Casimir bounds for Fe₆ as a closed ladder of 3 rungs with crossed diagonals

All 6 sites are Fe³⁺ (s = 5/2). H = Σ J Sᵢ·Sⱼ over 15 bonds (model values, cm⁻¹):
J = 60 on 1–2, 1–3, 2–3, 4–5, 4–6, 5–6
J = 10 on 1–4, 1–5, 1–6, 2–4, 2–5, 2–6, 3–4, 3–5, 3–6
Bound E₀, the lowest of its 46,656 energies, by splitting H into solvable pieces.

Bounds are rounded outwards (lower ones down, upper ones up). Gaps come from the printed bounds.

If H is a sum of pieces, E₀ is at least the sum of their lowest eigenvalues. S(A) sums the spins on the sites A, so S(A)² = Σ s(s+1) + 2Σ Sᵢ·Sⱼ. Two such spins of sizes a and b, coupled to c (written a ⊗ b → c), have S(A)·S(B) = [c(c+1) − a(a+1) − b(b+1)]/2. Images are under the 72 symmetries generated by (5 6), (2 3), (1 4)(2 5)(3 6) and (4 5).

Minimizing each bond, E₀ ≥ −6×60×(5/2)×(5/2 + 1) − 9×10×(5/2)×(5/2 + 1) = −3937.5. That would need S₁·S(2…6) = −5×8.75 = −43.75, below its minimum −33.75.

A star is a site with some of its neighbours. A linear program shares the couplings among stars:
  5 S₁·S(2,3,4) ≥ −5×(5/2)×(15/2 + 1) = −106.25 [18 images]
  15 S₁·S(2,3) ≥ −15×(5/2)×(5 + 1) = −225; likewise S₂·S(1,3), S₃·S(1,2), S₄·S(5,6), S₅·S(4,6) and S₆·S(4,5)
Pairs in several pieces get their full J: 2×15 + 6×5 = 60 on 1–2; 2×5 = 10 on 1–4 (and pairs equivalent by symmetry). So E₀ ≥ −18×106.25 − 6×225 = −3262.5. No weights do better: ⟨Sᵢ·Sⱼ⟩ = −7.5 on 1–2, 1–3, 2–3, 4–5, 4–6, 5–6; −6.25 on 1–4, 1–5, 1–6, 2–4, 2–5, 2–6, 3–4, 3–5, 3–6 obeys all such inequalities at this energy. But it makes S(1…6)² = 52.5 + 2×(−6×7.5 − 9×6.25) = −150, below its minimum 0.

Adding cliques:
  5 S(1…6)² ≥ 0
  25 S(1,2,3)² ≥ 25×(1/2)×(3/2) = 18.75; likewise S(4,5,6)²
Pairs in several pieces get their full J: 50 + 10 = 60 on 1–2 (and pairs equivalent by symmetry). Subtract the squares' s(s+1) terms, 180×8.75 = 1575. So E₀ ≥ 2×18.75 − 1575 = −1537.5.

Any state's mean energy bounds E₀ from above. A collinear state with 2, 3, 4 down frustrates 1–5, 1–6, 2–3, 2–4, 3–4, 5–6 and gives −4×375 − 5×62.5 + 4×62.5 + 2×375 = −812.5. In a coupled state Sᵢ acts as gᵢS(A) (projection theorem), with g = 1 at first. Joining A to B adds the energy K times the product S(A)·S(B), where K = Σ J gᵢgⱼ over the bonds between them:
  S₂ with S₃, 5/2 ⊗ 5/2 → 3: product (12 − 8.75 − 8.75)/2 = −2.75, K = 60, energy −165; g scales by 1/2 and 1/2.
  S₅ with S₆, 5/2 ⊗ 5/2 → 3: product (12 − 8.75 − 8.75)/2 = −2.75, K = 60, energy −165; g scales by 1/2 and 1/2.
  S₄ with S(5,6), 5/2 ⊗ 3 → 1/2: product (0.75 − 8.75 − 12)/2 = −10, K = 2×60×(1/2) = 60, energy −600; g scales by (8.75 − 10)/0.75 = −5/3 and 8/3.
  S(2,3) with S(4,5,6), 3 ⊗ 1/2 → 5/2: product (8.75 − 12 − 0.75)/2 = −2, K = 2×10×(−5/3)×(1/2) + 4×10×(1/2)×(4/3) = 10, energy −20; g scales by (12 − 2)/8.75 = 8/7 and −1/7.
  S₁ with S(2…6), 5/2 ⊗ 5/2 → 0: product (0 − 8.75 − 8.75)/2 = −8.75, K = 2×60×(4/7) + 10×(5/21) + 2×10×(−4/21) = 470/7, energy −587.5.
So E₀ ≤ −2×165 − 600 − 20 − 587.5 = −1537.5, with S = 0.

method | certified E₀ | relative gap to −1537.5
15 bonds | ≥ −3937.5 | 156%
+ 156 stars | ≥ −3262.5 | 112%
+ 42 cliques | ≥ −1537.5 | 0
SDP, ⟨O†O⟩ ≥ 0 for O linear in the spins (2 moments, <0.1 s) | ≥ −1575.1 | 2.4%
SDP, O quadratic (10 moments, <0.1 s) | ≥ −1575.1 | 2.4%
collinear | ≤ −812.5 | 47%
coupled | ≤ −1537.5 | 0

The bounds meet: E₀ = −1537.5 cm⁻¹ exactly, and the coupled state minimizes every piece of the last split at once.